Choosing N-representability conditions beyond P, Q and G: 6 electrons in 6 orbitals of isoxazole with its C1–H6 bond stretched to 1.25 Å

Isoxazole (C₃H₃NO, SMILES c1cnoc1, with its heavy atoms numbered from the left), with its C1–H6 bond stretched from 1.07 to 1.25 Å. Bond lengths in Å: C1–C2 1.41; C1–C5 1.36. We keep 6 electrons in 6 localized RHF/6-31G* orbitals, and freeze the other 30. Filled in the mean field: 1 = σ(C1–C2), 2 = π(C1–C5), 3 = σ(C1–H6). Empty: 4 = σ*(C1–H6), 5 = π*(C1–C5), 6 = σ*(C1–C2).

H = Σ h_pq E_pq + ½ Σ (pq|rs)(E_pq E_rs − δ_qr E_ps), where E_pq = a_p†a_q + b_p†b_q, and a and b annihilate up and down electrons. Our bounds are for this finite model, defined by these rounded integrals, with h_pq = h_qp, (pq|rs) = (qp|rs) = (rs|pq) and all others zero. Repulsion integrals under 10 were replaced by their mean field. All energies are in millihartree.
h11 = −3145, h22 = −2389, h33 = −2756, h44 = −2077, h55 = −1873, h66 = −2010, h13 = −100, h14 = −25, h16 = −261, h25 = −366, h34 = −367, h36 = −53, h46 = −48
(11|11) = 740, (11|22) = 422, (11|33) = 385, (11|44) = 396, (11|55) = 368, (11|66) = 664, (22|22) = 438, (22|33) = 364, (22|44) = 364, (22|55) = 425, (22|66) = 415, (33|33) = 639, (33|44) = 612, (33|55) = 337, (33|66) = 399, (44|44) = 635, (44|55) = 338, (44|66) = 410, (55|55) = 467, (55|66) = 369, (66|66) = 652
(12|12) = 33, (13|13) = 14, (14|14) = 17, (15|15) = 15, (16|16) = 148, (23|23) = 18, (24|24) = 12, (25|25) = 109, (26|26) = 17, (34|34) = 161, (35|35) = 18, (36|36) = 20, (45|45) = 14, (46|46) = 21, (56|56) = 15
(11|14) = −15, (11|25) = 95, (11|34) = 105, (11|36) = 34, (22|16) = 57, (22|25) = 24, (22|34) = 85, (22|46) = −15, (33|13) = 19, (33|14) = 25, (33|16) = 85, (33|25) = 94, (33|34) = 14, (44|13) = 14, (44|14) = 20, (44|16) = 92, (44|25) = 95, (55|16) = 60, (55|25) = −27, (55|34) = 80, (55|46) = −15, (66|14) = −13, (66|25) = 94, (66|34) = 112, (66|36) = 24
(12|15) = 20, (12|26) = 12, (12|35) = 11, (12|56) = 18, (13|14) = 14, (13|16) = 15, (13|25) = 11, (13|34) = 10, (13|36) = 11, (13|46) = 12, (14|36) = 10, (14|46) = 15, (15|26) = 13, (15|56) = 14, (16|25) = 37, (16|34) = 40, (16|46) = −10, (23|24) = 13, (23|35) = 17, (23|45) = 14, (24|35) = 13, (24|45) = 13, (25|34) = 35, (26|56) = 13, (34|46) = −10, (35|45) = 15, (36|46) = 17

How cheaply can we bound the energy E of the lowest singlet to within 0.5? The variational 2-RDM (two-electron reduced density matrix) lower bound, or bootstrap, is a semidefinite program. Its unknowns are the one- and two-body moments (expectation values), and it minimizes ⟨H⟩ under conditions that the true state meets. The moments that it finds, the minimizer, need not be those of any state. They can be taken real, and averaged over spin rotations and the changes of orbitals' signs that leave H unchanged. We start with the sum rules ⟨N⟩ = 6, ⟨E_pq N⟩ = 6⟨E_pq⟩ and ⟨S²⟩ = 0, and with ⟨O†O⟩ ≥ 0 for every O that removes two electrons (the P condition), adds two (Q) or moves one (G). At each step we try further conditions, going on to larger ones, up to a limit, if none gains much. We shortlist them by their results, and from that list keep the cheapest that meets the target, or else the cheapest that gains at least half as much as the best.

For orbital 1, say, α1 = a1†a1, β1 = b1†b1, α1′ = 1 − α1, n1 = E11, m1 = 2 − n1, S1 is its spin, and z1, s1 and d1 project on zero, single and double occupation. A configuration lists the number of electrons in each orbital. The upper bound comes from a trial state, here the lowest singlet eigenvector, at −10259.03. Its main configurations, with their weights rounded down, are 222000 96.0%, 202020 1.7%, 220200 1.2%, 022002 0.40%, 211110 0.20%, 112011 0.12%. Numbers are computed in floating point unless they are called proved. Proved bounds are rounded outwards. Unproved energies and gains can be off by 1 in their last digit, as we round them so that they add up. Working uses the printed numbers, an expectation value given without working uses the unrounded moments, and a 0 may be a small number rounded.

Step 1. P, Q and G give −10262.35, which leaves a gap of 3.32. We show a few of the moments, rounded, in units of 10⁻⁴. We mostly pick ones that differ a lot from the trial state's, or that a test below depends on.
moment | meaning | trial state | minimizer
d6 | σ*(C1–C2) doubly occupied | 43 | 54
z3 | σ(C1–H6) empty | 126 | 144
m2m3 | holes in π(C1–C5) times holes in σ(C1–H6) | 33 | 110
m3n5 | holes in σ(C1–H6) times electrons in π*(C1–C5) | 36 | 110
S2·S6 | spin correlation of π(C1–C5) and σ*(C1–C2) | 3 | 5
E43² | a pair from σ(C1–H6) to σ*(C1–H6) | −2209 | −2315
E32E54 | electrons from π(C1–C5) to σ(C1–H6) and from σ*(C1–H6) to π*(C1–C5) | −227 | −290
Against the trial state, the minimizer changes the terms of H that move no electrons by +3.6. Among the others, it saves most on moving a pair from σ(C1–H6) to σ*(C1–H6) (−1.7), then a pair from π(C1–C5) to π*(C1–C5) (−1.6), then a pair from σ(C1–C2) to σ*(C1–C2) (−1.5).
With K = n4 + n5 + n6 electrons excited, ⟨K(K − 1)⟩/⟨K⟩ would be 1 for double excitations alone. It is 1.05 in the trial state and 1.39 in the minimizer, whose excitations come in larger bunches.

Erdahl's T1 condition is ⟨O†O + OO†⟩ ≥ 0 for any sum O of products of three annihilators. The three-body terms cancel. T2 is like T1, but for products of a creator followed by two annihilators. The negative eigenvalues of the whole T1 matrix, over spin orbitals, add up to −561 in those units, with most weight on products of the orbitals 345 (12%), 235 (9%), 245 (9%) and 234 (8%). Those of T2 add up to −2901, led by 2†34 (5%), 5†25 (4%), 2†25 (4%) and 3†25 (4%).

To find the numbered tests, we scan thousands of simple inequalities at the minimizer, and pick a few that it breaks, favouring short ones with a large estimated gain. For contrast, we sometimes add one that it meets.

(1) W = S1·S6 − S2·S6 vanishes unless σ*(C1–C2) has an unpaired electron. If only orbital 1 has one too, W ≥ −¾, and if only 2 has, W ≥ −¼. If both have, W is 0 in the quartet and ±½√3 in the doublets. So, rounding down, W ≥ −⅞ s6.
⟨⅞ s6 + S1·S6 − S2·S6⟩ = ⅞(11) + (−9) − 5 ≈ −4.4, which is impossible. The trial state gives 7.1. Mixing in 4.4/11.5 ≈ 38% of the trial state would repair it, so alone it can close at most that much of the gap.

(2) This tests the amplitude for moving two electrons from π(C1–C5) and σ*(C1–H6) to σ(C1–H6) and π*(C1–C5) with the T2 operators u = b3†a3a4, v = b2†a3a5 and w = b3†a2a5, writing (u,v) for ⟨u†v + vu†⟩.
(u,u) = ⟨α3β3′α4 + α3′β3α4′⟩ = ⟨α3′ − α3′β3′ − α3′α4 + β3′α4⟩ = 148 − 144 − 148 + 143 = −1, which is already impossible
(v,v) = ⟨β2′α3α5 + β2α3′α5′⟩ = ⟨α3′ − β2′α3′ + β2′α5 − α3′α5⟩ = 148 − 29 + 213 − 26 = 306
(w,w) = ⟨α2β3′α5 + α2′β3α5′⟩ = ⟨α2′ − α2′β3′ − α2′α5 + β3′α5⟩ = 219 − 29 − 219 + 29 = 0
(u,v) = ⟨−a5†b3†b2a4⟩ = 67
(u,w) = ⟨a2†a5†a4a3⟩ = 0
(v,w) = ⟨−a3†b3†b2a2⟩ = −20
For O = 5u − v − w, (O,O) = 25(−1) + 306 + 0 − 10(67) − 10(0) + 2(−20) = −429, which is impossible. The trial state gives 43.

(3) Let T = S1 + S3 + S6, the spin of σ(C1–C2), σ(C1–H6) and σ*(C1–C2), and X = s1 − s3 − s6. If just 1 is singly occupied, X = 1 and a spin is left over, so T² ≥ ¾. Otherwise X ≤ 0. So T² ≥ ¾X.
⟨T² − ¾X⟩ = ⟨(3/2) s3 + (3/2) s6 + 2 S1·S3 + 2 S1·S6 + 2 S3·S6⟩ = (3/2)(8) + (3/2)(11) + 2(−2) + 2(−9) + 2(2) = 10.5, so it holds. The trial state gives 55.

Braces limit O to some orbitals. Three sets in braces give the orbitals for each of O's three factors. Doublet or quartet limits O to that spin. We can ask that a few orbitals have a positive reduced density matrix, with only the electron numbers and spins that the other orbitals can complete. Its higher moments are new unknowns, shared with any other condition on those orbitals.
A condition's cost is its number of Lagrange multipliers: one for an equation or inequality, and r(r + 1)/2 for each spin block with r rows, which makes 2034 for P, Q and G. Its least eigenvalue is that of its matrix at the current minimizer, in the moments' units, with a row for each distinct product of operators. Its gain is the rise in the bound when we add it and solve again. A density matrix has a row for each allowed state. Higher moments are chosen to make the least eigenvalue as large as possible, even where kept conditions share them.
To search for good orbitals for a type of condition, we estimate the gains of many choices, solve with up to three of the most promising, and list the best. Other candidates may just take the orbitals of a numbered test. In all we solve with 18 conditions, and list 10.
condition | cost | least eigenvalue | gain
(2) alone | 1 | – | 0.77
(1) alone | 1 | – | 0.03
(2) with any coefficients | 6 | −16 | 0.88
T1 on {2}{2,5}{3,4} | 24 | −26 | 0.67
T1 on {1,3,6} | 37 | −5.1 | 0.20
T2 on {3,4} | 39 | −0.81 | 0.01
quartet T2 on {2,3,4} | 45 | −12 | 0.15
density matrix of {1,3,6} | 105 | −0.43 | 0.27
density matrix of {1,2,6} | 105 | −0.42 | 0.17
density matrix of {3,4,5} | 105 | −0.77 | 0.38
We keep (2) alone, and the gap falls to 2.55.

Step 2.
moment | meaning | trial state | minimizer
z2 | π(C1–C5) empty | 184 | 204
m3n4 | holes in σ(C1–H6) times electrons in σ*(C1–H6) | 526 | 563
n4n5 | electrons in σ*(C1–H6) times electrons in π*(C1–C5) | 33 | 79
S4·S5 | spin correlation of σ*(C1–H6) and π*(C1–C5) | −15 | −3
E61² | a pair from σ(C1–C2) to σ*(C1–C2) | −1298 | −1400
⟨K(K − 1)⟩/⟨K⟩ is 1.34, against 1.05 in the trial state.

The negative eigenvalues of T1 add up to −433, led by 235 (9%), 245 (8%), 234 (8%) and 146 (7%). Those of T2 add up to −2240, led by 2†25 (4%), 5†34 (4%), 4†34 (4%) and 3†25 (3%).

(4) X = α3′ + β3′ − α4 takes integer values, so X(X − 1) ≥ 0.
⟨½X(X − 1)⟩ = ⟨α4 + α3′β3′ − α3′α4 − β3′α4⟩ = 144 + 133 − 143 − 139 = −5, which is impossible. The trial state gives 2.3. So alone it can close at most 5/7.3 ≈ 68% of the gap.

(5) This tests the amplitude for moving two electrons from π(C1–C5) and σ*(C1–H6) to σ(C1–H6) and π*(C1–C5) with the T2 operators u = b2†a2a5, v = b2†a3a4 and w = b3†a2a4.
(u,u) = ⟨α2β2′α5 + α2′β2α5′⟩ = ⟨α2′ − α2′β2′ − α2′α5 + β2′α5⟩ = 212 − 204 − 211 + 205 = 2
(v,v) = ⟨β2′α3α4 + β2α3′α4′⟩ = ⟨α3′ − β2′α3′ + β2′α4 − α3′α4⟩ = 147 − 20 + 19 − 143 = 3
(w,w) = ⟨α2β3′α4 + α2′β3α4′⟩ = ⟨α2′ − α2′β3′ − α2′α4 + β3′α4⟩ = 212 − 20 − 18 + 139 = 313
(u,v) = ⟨a2†a5†a4a3⟩ = −1
(u,w) = ⟨−a5†b3†b2a4⟩ = 49
(v,w) = ⟨−a3†b3†b2a2⟩ = −43
For O = 5u − 3v − w, (O,O) = 25(2) + 9(3) + 313 − 30(−1) − 10(49) + 6(−43) = −328, which is impossible. The trial state gives 92. So alone it can close at most 328/420 ≈ 78% of the gap.

T2′ extends T2 by letting each of its two squares add its own single annihilators, on any of the same orbitals, to O.
We solve with 21 conditions, and list 11.
condition | cost | least eigenvalue | gain
(5) alone | 1 | – | 0.21
(4) alone | 1 | – | 0.15
(2) with any coefficients | 6 | −10 | 0.11
(5) with any coefficients | 6 | −10 | 0.22
T1 on {1,3,4} | 37 | −9.5 | 0.31
quartet T2 on {1,3,6} | 45 | −8.2 | 0.11
density matrix of {3,4,5} | 105 | −0.77 | 0.31
T1 on {2,3}{4,5}{2,3,5} | 115 | −22 | 0.42
T2′ on {1,6}†{2,5}{2,5} | 139 | −14 | 0.34
T1 on {2,3,4,5} | 220 | −22 | 0.46
T1 on {1,2,5,6} | 220 | −13 | 0.83
The last addition has cut the gain of (2) with any coefficients from 0.88 to 0.11. We keep T1 on {2,3}{4,5}{2,3,5}, and the gap falls to 2.13.

Step 3.
moment | meaning | trial state | minimizer
z1 | σ(C1–C2) empty | 43 | 53
m1n5 | holes in σ(C1–C2) times electrons in π*(C1–C5) | 18 | 56
m1n6 | holes in σ(C1–C2) times electrons in σ*(C1–C2) | 191 | 223
n5n6 | electrons in π*(C1–C5) times electrons in σ*(C1–C2) | 17 | 56
E61² | a pair from σ(C1–C2) to σ*(C1–C2) | −1298 | −1396

The negative eigenvalues of T1 add up to −273, led by 126 (10%), 156 (9%), 136 (8%) and 125 (7%). Those of T2 add up to −1344, led by 3†16 (4%), 6†16 (4%), 1†16 (4%) and 4†16 (3%).

(6) The spin of π*(C1–C5) can couple to σ(C1–C2) only while that holds one electron, and S1·S5 is −¾ in a singlet and ¼ in a triplet. So S1·S5 ≤ ¼ s1.
⟨¼ s1 − S1·S5⟩ = −3, which is impossible. The trial state gives 2.6. So alone it can close at most 3/5.6 ≈ 54% of the gap.

(7) This tests the amplitude for moving two electrons from σ(C1–C2) and π*(C1–C5) to π(C1–C5) and σ*(C1–C2) with the T2 operators u = a2†a1a6, v = b2†b1a6, w = b2†a1b6 and x = b5†a6b6.
(u,u) = ⟨α1α2′α6 + α1′α2α6′⟩ = ⟨α1′ − α1′α2′ − α1′α6 + α2′α6⟩ = 59 − 11 − 58 + 11 = 1
(v,v) = ⟨β1β2′α6 + β1′β2α6′⟩ = ⟨β1′ − β1′β2′ − β1′α6 + β2′α6⟩ = 59 − 11 − 53 + 14 = 9
(w,w) = ⟨α1β2′β6 + α1′β2β6′⟩ = ⟨α1′ − α1′β2′ − α1′β6 + β2′β6⟩ = 59 − 14 − 53 + 11 = 3
(x,x) = ⟨β5′α6β6 + β5α6′β6′⟩ = ⟨β5 − β5α6 − β5β6 + α6β6⟩ = 212 − 16 − 12 + 53 = 237
(u,v) = ⟨a1†b2†b1a2⟩ = 3
(u,w) = ⟨a2†b6†b2a6⟩ = −2
(u,x) = ⟨−a2†b6†b5a1⟩ = 38
(v,w) = ⟨−a1†b6†b1a6⟩ = −5
(v,x) = ⟨−b2†b6†b5b1⟩ = 52
(w,x) = ⟨−a6†b2†b5a1⟩ = −14
For O = 4u + 3v + w − x, (O,O) = 16(1) + 9(9) + 3 + 237 + 24(3) + 8(−2) − 8(38) + 6(−5) − 6(52) − 2(−14) = −225, which is impossible. The trial state gives 71. So alone it can close at most 225/296 ≈ 76% of the gap.

We solve with 16 conditions, and list 8.
condition | cost | least eigenvalue | gain
(7) alone | 1 | – | 0.22
(6) alone | 1 | – | 0.00
(7) with any coefficients | 10 | −9.1 | 0.28
density matrix of {1,5} | 15 | −1.4 | 0.00
T2 on {1,5} | 39 | −1.9 | 0.00
quartet T2 on {1,3,6} | 45 | −5.6 | 0.13
density matrix of {1,3,6} | 105 | −0.59 | 0.22
T1 on {1,2,5,6} | 220 | −11 | 0.66
We keep T1 on {1,2,5,6}, and the gap falls to 1.47.

Step 4. The unit is now 10⁻⁵.
moment | meaning | trial state | minimizer
d4 | σ*(C1–H6) doubly occupied | 1250 | 1349
d6 | σ*(C1–C2) doubly occupied | 435 | 490
m1m3 | holes in σ(C1–C2) times holes in σ(C1–H6) | 124 | 540
m1n4 | holes in σ(C1–C2) times electrons in σ*(C1–H6) | 143 | 483
E61² | a pair from σ(C1–C2) to σ*(C1–C2) | −12978 | −13494
Against the trial state, the minimizer changes the terms of H that move no electrons by +2.08. Among the others, it saves most on moving a pair from σ(C1–C2) to σ*(C1–C2) (−0.76), then a pair from σ(C1–H6) to σ*(C1–H6) (−0.76), then two electrons from π(C1–C5) and σ(C1–H6) to σ*(C1–H6) and π*(C1–C5) (−0.43).

The negative eigenvalues of T1 add up to −2170, led by 146 (12%), 346 (9%), 234 (8%) and 156 (7%). Those of T2 add up to −9861, led by 3†16 (5%), 4†34 (4%), 6†16 (3%) and 1†34 (3%).

(8) The spin of σ*(C1–C2) can't pair fully with σ(C1–C2) and π*(C1–C5) at once. They have spin j ≤ 1, and its product with a spin ½ is at least −(j + 1)/2. So S6·(S1 + S5) ≥ −s6.
⟨s6 + S1·S6 + S5·S6⟩ = 166 + (−95) + (−107) = −36, which is impossible. The trial state gives 48. So alone it can close at most 36/84 ≈ 43% of the gap.

(9) This tests the amplitude for moving two electrons from π(C1–C5) and σ*(C1–H6) to σ(C1–H6) and π*(C1–C5) with the T2 operators u = b4†a3a4, v = b5†a2a4 and w = b6†a1a4.
(u,u) = ⟨α3α4β4′ + α3′α4′β4⟩ = ⟨α4 − α3′α4 + α3′β4 − α4β4⟩ = 1452 − 1413 + 1351 − 1349 = 41
(v,v) = ⟨α2α4β5′ + α2′α4′β5⟩ = ⟨α4 − α2′α4 + α2′β5 − α4β5⟩ = 1452 − 71 + 1937 − 156 = 3162
(w,w) = ⟨α1α4β6′ + α1′α4′β6⟩ = ⟨α4 − α1′α4 + α1′β6 − α4β6⟩ = 1452 − 106 + 489 − 88 = 1747
(u,v) = ⟨−a3†b5†b4a2⟩ = 505
(u,w) = ⟨−a3†b6†b4a1⟩ = 192
(v,w) = ⟨−a2†b6†b5a1⟩ = 305
For O = 12u − 2v − w, (O,O) = 144(41) + 4(3162) + 1747 − 48(505) − 24(192) + 4(305) = −7329, which is impossible. The trial state gives 1018.

We solve with 19 conditions, and list 10.
condition | cost | least eigenvalue | gain
(9) alone | 1 | – | 0.12
(8) alone | 1 | – | 0.03
(7) with any coefficients | 10 | 0.39 | 0.00
T2 on {1,2} | 39 | 23 | 0.00
quartet T2 on {1,5,6} | 45 | −19 | 0.06
density matrix of {1,3,6} | 105 | −5.9 | 0.15
density matrix of {1,5,6} | 105 | −1.3 | 0.06
T1 on {4,6}{1,3,4}{1,3,6} | 181 | −114 | 0.51
T2 on {4,5,6}†{4}{1,2,3} | 216 | −62 | 0.16
T1 on {1,3,4,6} | 220 | −130 | 0.54
We keep T1 on {4,6}{1,3,4}{1,3,6}, and the gap falls to 0.96.

Step 5. The unit is now 10⁻⁴.
moment | meaning | trial state | minimizer
m1m3 | holes in σ(C1–C2) times holes in σ(C1–H6) | 12 | 30
m2m3 | holes in π(C1–C5) times holes in σ(C1–H6) | 33 | 40
m3n4 | holes in σ(C1–H6) times electrons in σ*(C1–H6) | 526 | 544
S2·S3 | spin correlation of π(C1–C5) and σ(C1–H6) | −15 | −19
E52E43 | electrons from π(C1–C5) to π*(C1–C5) and from σ(C1–H6) to σ*(C1–H6) | −617 | −679

The negative eigenvalues of T1 add up to −120, led by 345 (12%), 235 (9%), 126 (8%) and 234 (8%). Those of T2 add up to −516, led by 2†34 (4%), 5†25 (4%), 4†25 (4%) and 3†34 (4%).

(10) This tests the amplitude for moving two electrons from σ(C1–H6) and σ*(C1–H6) to π(C1–C5) and π*(C1–C5) with the T2 operators u = b2†a3a4, v = b2†a1a6, w = b1†a1a5 and x = b3†a3a5.
(u,u) = ⟨β2′α3α4 + β2α3′α4′⟩ = ⟨α3′ − β2′α3′ + β2′α4 − α3′α4⟩ = 146 − 16 + 11 − 139 = 2
(v,v) = ⟨α1β2′α6 + α1′β2α6′⟩ = ⟨α1′ − α1′β2′ − α1′α6 + β2′α6⟩ = 56 − 9 − 53 + 8 = 2
(w,w) = ⟨α1β1′α5 + α1′β1α5′⟩ = ⟨α1′ − α1′β1′ − α1′α5 + β1′α5⟩ = 56 − 44 − 5 + 8 = 15
(x,x) = ⟨α3β3′α5 + α3′β3α5′⟩ = ⟨α3′ − α3′β3′ − α3′α5 + β3′α5⟩ = 146 − 130 − 11 + 14 = 19
(u,v) = ⟨a1†a6†a4a3⟩ = −2
(u,w) = 0
(u,x) = ⟨−a5†b2†b3a4⟩ = 6
(v,w) = ⟨−a6†b1†b2a5⟩ = 5
(v,x) = 0
(w,x) = ⟨−a1†b3†b1a3⟩ = −3
For O = 3u + 2v − w − x, (O,O) = 9(2) + 4(2) + 15 + 19 + 12(−2) − 6(0) − 6(6) − 4(5) − 4(0) + 2(−3) = −26, which is impossible. The trial state gives 11.5. So alone it can close at most 26/37.5 ≈ 69% of the gap.

We solve with 34 conditions, and list 12. From a long list like this one we also drop some at random, but never the best of all.
condition | cost | least eigenvalue | gain
(10) alone | 1 | – | 0.04
(10) with any coefficients | 10 | −1.9 | 0.05
T2 on {1,2} | 39 | 4.6 | 0.00
quartet T2 on {2,3,4} | 45 | −1.3 | 0.01
T1 on {2,3,4,5} | 220 | −3.8 | 0.05
density matrices of {1,3,6}, {2,3,4} and {2,3,6} | 315 | −0.44 | 0.06
quartet T2 on {1,2,3,4}†{1,3,4}{3,4,5,6} | 666 | −3.0 | 0.17
density matrix of {1,3,4,6} | 860 | −0.14 | 0.30
T1 on {1,3,4,5,6} | 875 | −2.4 | 0.20
T2′ on {1,2,3}†{1,3}{4,5,6} | 1347 | −3.1 | 0.14
all of T1 | 2695 | −7.4 | 0.59
quartet T2 on {1,2,4,5,6}†{1,3,4,5,6}{2,3,4,5,6} | 2850 | −4.7 | 0.43
We keep all of T1, and the gap falls to 0.37.

These five additions cost 3212, and meet the target. Leaving out each addition in turn would lose 0.00, 0.00, 0.00, 0.00 and 0.59. So T1 on {1,2,5,6}, the costliest that the target can spare, could now be dropped, which would save 220 and leave a gap of 0.37. For comparison, P, Q and G would leave 0.04 with all of T2′ at a cost of 30201.

For the conditions that we kept, the Lagrange multipliers write H as a constant plus terms with nonnegative expectation values (a sum-of-squares certificate, too long to print). Rounding them and the trial state, checking in exact arithmetic and rounding the result outwards proves −10259.41 ≤ E ≤ −10259.03.
Evaluating the certificate in the trial state shows where the remaining gap is, rounded so as to add up: 0.01 in P, 0.01 in Q, 0.22 in G and 0.13 in all of T1. The other conditions have under 0.01 each.